How low can the lattice energy of rigid-ion NaLiF₂ be, over all crystal structures?

Ions are modelled as classical hard spheres with central point charges: Na⁺ of radius 1 Å, Li⁺ of radius 0.75 Å and F⁻ of radius 1.35 Å. Two ions that don't overlap have the energy Z_i Z_j/r, with r in Å, so the unit is e²/(4πε₀ Å), about 14.4 eV. The radii only define a model, which needn't reproduce a real compound. Bound E₀, the infimum of the Ewald energy per formula unit over all periodic arrangements with the composition NaLiF₂, at any density and with any cell.

Bounds are rounded outwards (lower ones down, upper ones up), and the separate crystals' energies up. Gaps come from the printed bounds, as does the final percentage saved, which is rounded up.

Onsager spreads each charge over its ion's surface. By Newton's theorem no pair energy changes, and the total with the self-energies Z²/(2R) is a nonnegative field energy. So E₀ ≥ −(1/1 + 1/0.75 + 2/1.35)/2 ≈ −(1 + 1.3333 + 1.4815)/2 ≥ −1.908. Shells of like sign may overlap, since that only lowers their repulsion. So the cations' shells can grow by δ if the anions' shrink by δ. The best δ solves 1/(1 + δ)² + 1/(0.75 + δ)² = 2/(1.35 − δ)², and δ = 0.25 gives E₀ ≥ −(1/1.25 + 1/1 + 2/1.1)/2 ≈ −(0.8 + 1 + 1.8182)/2 ≥ −1.810.

The contact distances are Na–Na 2, Na–Li 1.75, Na–F 2.35, Li–Li 1.5, Li–F 2.1, F–F 2.7, and the radius ratios are 0.74 and 0.56. Each structure type (or its antitype) below has its free parameters tuned within a range and is shrunk until ions touch. Only the nearest shells are listed.
type | F around Na | F around Li | touching, to 0.5% | volume (Å³) | E, at most
α-NaFeO₂ (c/a = 5.02) | 6 at 2.36, 2 at 3.69 | 6 at 2.10, 6 at 3.76 | Na–F, Li–F | 43.8 | −1.5578
γ-LiFeO₂ (c/a = 1.9) | 6 at 2.35, 8 at 3.93 | 2 at 2.10, 4 at 2.35 | Na–F, Li–F | 49.0 | −1.5198
chalcopyrite (c/a = 1.5) | 4 at 2.35, 4 at 3.62 | 4 at 2.10, 4 at 3.77 | Na–F, Li–F | 64.0 | −1.4771
The first is R-3m (hexagonal axes) with a = 3.115 and c/a = 5.022, Na at (0, 0, 0), Li at (0, 0, 1/2), F at (0, 0, 0.236). Separate crystals, NaF (CsCl type, −0.75007) + LiF (rock salt type, −0.83217), give −1.5822, which is lower.
The α-NaFeO₂ type lies 0.2522 above the better smearing bound. No shells overlap in it, so all of that is field energy.

More generally, replace each pair energy by a smooth h_ij(r) that is no larger beyond contact. If the matrix of Fourier transforms ĥ_ij(k) is positive semidefinite, the sum of h over all pairs and self-pairs is a sum of squares over k, so E₀ ≥ −[h_NaNa(0) + h_LiLi(0) + 2h_FF(0)]/2. A semidefinite program takes h_ij as a Gaussian-smoothed pair energy plus a polynomial in r² times a Gaussian, and interval arithmetic verifies it. Its dual is the relaxed optimum, a set of neighbour shells (uncertified, and counted only above 0.02 neighbours) that no crystal need have. Gaps are relative to the best lattice energy found.
method | F touching Na | F touching Li | h_NaNa(0), h_LiLi(0), h_FF(0) | lower bound | gap | seconds (per Gaussian width)
ionic radii | – | – | 1.000, 1.333, 0.741 | −1.908 | 21% | –
shifted radii | – | – | 0.8000, 1.0000, 0.9091 | −1.810 | 14% | –
degree 3 | 6.78 | 9.31 | 0.7365, 0.9034, 0.8250 | −1.6450 | 4.0% | 0.6
degree 7 | 6.62 | 8.26 | 0.7178, 0.8933, 0.8121 | −1.6177 | 2.2% | 0.98
degree 15 | 6.58 | 8.09 | 0.7148, 0.8927, 0.8109 | −1.6147 | 2.1% | 2.2
degree 23 | 6.59 | 8.08 | 0.71475, 0.89265, 0.81088 | −1.6146 | 2.0% | 4.5
So −1.6146 ≤ E₀ ≤ −1.5822.

nearest shells | relaxed optimum | α-NaFeO₂ type
Na around Na | 1.03 at 3.25, 8.77 at 4.52 | 6 at 3.11, 6 at 5.39
Li around Na | 7.22 at 2.92, 4.43 at 4.24 | 6 at 3.17, 6 at 4.44
F around Na | 6.59 at 2.35, 18.9 at 4.39 | 6 at 2.36, 2 at 3.69
Li around Li | 4.59 at 2.59, 10.8 at 3.95 | 6 at 3.11, 6 at 5.39
F around Li | 8.08 at 2.10, 23.1 at 4.09 | 6 at 2.10, 6 at 3.76
F around F | 10.3 at 2.86, 12.8 at 4.19 | 3 at 2.82, 6 at 3.11
Without the hard cores between like charges, the gap grows by less than a hundredth of itself.

So forming NaLiF₂ from the separate crystals above can save at most 2.1% of their lattice energy.